A lower bound worked in full for H₂BNH, (3e, 3o)

The model geometry is planar Cs, with these bond lengths in Å: B–N 1.34; N–H1 1.00; B–H2 1.22; B–H3 1.21. Angles: H2–B–N 119°, H3–B–N 121°, H1–N–B 168°. Dihedral: H2–B–N–H1 0°. H is the Coulomb Hamiltonian of 3 electrons in the 3 natural orbitals of a ²A′ CASSCF/def2-SVP solution, with 6 inner orbitals (6 a′) kept full.

Orbitals (Cs labels; main atomic weights):
1 (a″): π(B–N); N 2p 79%, B 2p 20%
2 (a′): N 2p
3 (a″): π*(B–N); B 2p 63%, N 2p 19%, non-valence 18%

With E_pq = Σ_σ a†_pσ a_qσ, and leaving out the constant energy of the nuclei and inner orbitals, H = Σ h_pq E_pq + ½ Σ (pq|rs)(E_pq E_rs − δ_qr E_ps). The integrals below, rounded to whole millihartrees (mEh), define this finite model, whose lower bounds say nothing about the continuum. Those not related to them by permutation symmetry are zero.
h₁₁ = −1543, h₂₂ = −1542, h₃₃ = −888, h₁₃ = −299
(11|11) = 565, (22|22) = 631, (33|33) = 496, (11|22) = 536, (11|33) = 502, (22|33) = 477
(12|12) = 26, (13|13) = 136, (23|23) = 14
(11|13) = 143, (12|23) = 15, (13|22) = 157, (13|33) = 98

Enclose its lowest doublet energy E by a trial state and a certificate short enough to check.

Energy bounds are rounded outwards (lower ones down, upper ones up), and floors on eigenvalues and the certificate's constant are rounded down. Gaps come from the printed energies.

The determinant Φ with occupations |210⟩ has E₀ = 2h₁₁ + h₂₂ + (11|11) + 2(11|22) − (12|12) = −3017. These orthogonal functions have its spin:
E₃₁²Φ/2, with coupling to Φ (13|13) = 136, lies −2h₁₁ + 2h₃₃ − (11|11) + (33|33) − 2(11|22) + 2(22|33) + (12|12) − (23|23) = 1135 above it
E₂₁E₃₂Φ, with squared norm 2 and coupling to Φ −h₁₃ − (11|13) + 2(12|23) − (13|22) = 29
On Φ and these, H − E₀ has the lower triangle [0; 136, 1135; 29, 29, 1020]. The coefficients 1, −0.12, −0.02 give E ≤ −3017 − 16.9088/1.0152 ≤ −3033.65. Full CI, which is numerically exact, gives E ≤ −3033.973, so the correlation energy E₀ − E is 16.973 mEh.

On 3 electrons, H is a sum over pairs of K = (h + h′)/2 + v, where h and h′ act on the pair's two electrons and v is their repulsion. A doublet has on average 1.5 singlet and 1.5 triplet pairs. Each costs at least K's lowest eigenvalue for its spin (the D condition). The normalized pair 11 has 2×(−1543)/2 + 565 = −978.0, and 12 has (−1543 − 1542)/2 + 536 ± 26. Here are K's blocks, as rounded lower triangles, each with a floor on its eigenvalues that was proved by exact elimination.
Singlet 11, 13, 22, 33: [−978.0; −9.2, −577.5; 26.0, 21.2, −911.0; 136.0, −72.8, 14.0, −392.0] ≥ −1013.0
Singlet 12, 23: [−980.5; 22.5, −724.0] ≥ −982.5
Triplet 12, 23: [−1032.5; 7.5, −752.0] ≥ −1032.8
Triplet 13: −849.5
So E ≥ −1.5×1013.0 − 1.5×1032.8 = −3068.7, a gap of 205% of the correlation energy.

Holes give the Q condition. The full shell has the Fock elements F₁₁ = −1543 + 565 + 2×536 − 26 + 2×502 − 136 = 936, F₂₂ = −1542 + 631 + 2×536 − 26 + 2×477 − 14 = 1075, F₃₃ = −888 + 496 + 2×502 − 136 + 2×477 − 14 = 1416 and F₁₃ = 241, and the energy tr(h + F) = −546. Its 3 holes have −F for h and the same repulsion, and form 1.5 singlet and 1.5 triplet pairs.
Singlet 11, 13, 22, 33: [−371.0; 31.8, −538.0; 26.0, 21.2, −444.0; 136.0, −31.8, 14.0, −920.0] ≥ −955.6
Singlet 12, 23: [−443.5; 51.5, −754.5] ≥ −762.9
Triplet 12, 23: [−495.5; −21.5, −782.5] ≥ −784.2
Triplet 13: −810.0
So E ≥ −546 − 1.5×955.6 − 1.5×810.0 = −3194.4, a gap of 945%.

Subtracting squares first does better. Let γ_pq = ⟨E_pq⟩ and Γ_pq,rs = Σ_στ ⟨a†_pσ a†_qτ a_sτ a_rσ⟩ = Γ_qp,sr = Γ_rs,pq in a real state, so that ⟨H⟩ = Σ h_pq γ_pq + ½ Σ (pr|qs) Γ_pq,rs. ‖B‖² is ⟨B†B⟩ summed over any spin components, P†_pq = a†_p↑a†_q↓ + a†_q↑a†_p↓ (one term if p = q), and σ_pq = a†_p σ a_q with Pauli's matrices.
s₁ = ‖σ₁₃ − 0.12σ₃₁ − 0.05σ₂₂‖² = 0.0432γ₁₁ + 0.0075γ₂₂ + 3γ₃₃ − 2.0288Γ₁₃,₁₃ − 1.0144Γ₁₃,₃₁ − 0.0075Γ₂₂,₂₂ + 0.72Γ₁₁,₃₃ + 0.176Γ₁₂,₂₃ + 0.088Γ₁₂,₃₂
s₂ = ‖P†₁₂‖² = 2 − γ₁₁ − γ₂₂ + Γ₁₂,₁₂ + Γ₁₂,₂₁
s₃ = ‖P†₂₂ + 0.88P†₁₁ + 0.11P†₃₃‖² = 1.7865 − 0.7744γ₁₁ − γ₂₂ − 0.0121γ₃₃ + 0.3872Γ₁₁,₁₁ + 0.5Γ₂₂,₂₂ + 0.00605Γ₃₃,₃₃ + 0.88Γ₁₁,₂₂ + 0.0968Γ₁₁,₃₃ + 0.11Γ₂₂,₃₃

In ⟨H⟩ − 175.5s₁ − 13.2s₂ − 28.2s₃, these coefficients change:
constant: −2×13.2 − 1.7865×28.2 ≥ −76.78
γ₁₁: −1543 − 0.0432×175.5 + 13.2 + 0.7744×28.2 ≈ −1515.54
γ₂₂: −1542 − 0.0075×175.5 + 13.2 + 28.2 ≈ −1501.92
γ₃₃: −888 − 3×175.5 + 0.0121×28.2 ≈ −1414.16
Γ₁₁,₁₁: 282.5 − 0.3872×28.2 ≈ 271.58
Γ₁₂,₁₂: 536 − 13.2 = 522.8
Γ₁₂,₂₁: 26 − 13.2 = 12.8
Γ₁₃,₁₃: 502 + 2.0288×175.5 ≈ 858.05
Γ₁₃,₃₁: 136 + 1.0144×175.5 ≈ 314.03
Γ₂₂,₂₂: 315.5 + 0.0075×175.5 − 0.5×28.2 ≈ 302.72
Γ₃₃,₃₃: 248 − 0.00605×28.2 ≈ 247.83
Γ₁₁,₂₂: 26 − 0.88×28.2 ≈ 1.18
Γ₁₁,₃₃: 136 − 0.72×175.5 − 0.0968×28.2 ≈ 6.91
Γ₁₂,₂₃: 30 − 0.176×175.5 ≈ −0.89
Γ₁₂,₃₂: 314 − 0.088×175.5 ≈ 298.56
Γ₂₂,₃₃: 14 − 0.11×28.2 ≈ 10.9
Sharing each, unrounded, among its equal moments gives new integrals, and a new K.
Singlet 11, 13, 22, 33: [−972.38; −9.19, −292.77; 1.18, 21.21, −896.48; 6.91, −72.83, 10.90, −918.50] ≥ −973.26
Singlet 12, 23: [−973.13; −0.67, −967.04] ≥ −973.21
Triplet 12, 23: [−998.73; −0.22, −995.04] ≥ −998.75
Triplet 13: at least −920.83
So E ≥ −76.78 − 1.5×973.26 − 1.5×998.75 ≥ −3034.80, a gap of 4.9%, and with the short trial state −3034.80 ≤ E ≤ −3033.65.

What each square buys, with the weights optimized afresh each time:
square | E ≥ with those up to it | E ≥ with all but it
s₁ | −3046.7 | −3048.8
s₂ | −3042.1 | −3044.7
s₃ | −3034.8 | −3042.1

A semidefinite program over all squares of aa, a†a† and a†a (DQG) certifies −3034.315 (a gap of 2.0%, in 0.01 s). Adding T1 and T2′, the sums of two squares of cubic operators whose three-electron terms cancel, gives −3033.974 (exact but for rounding).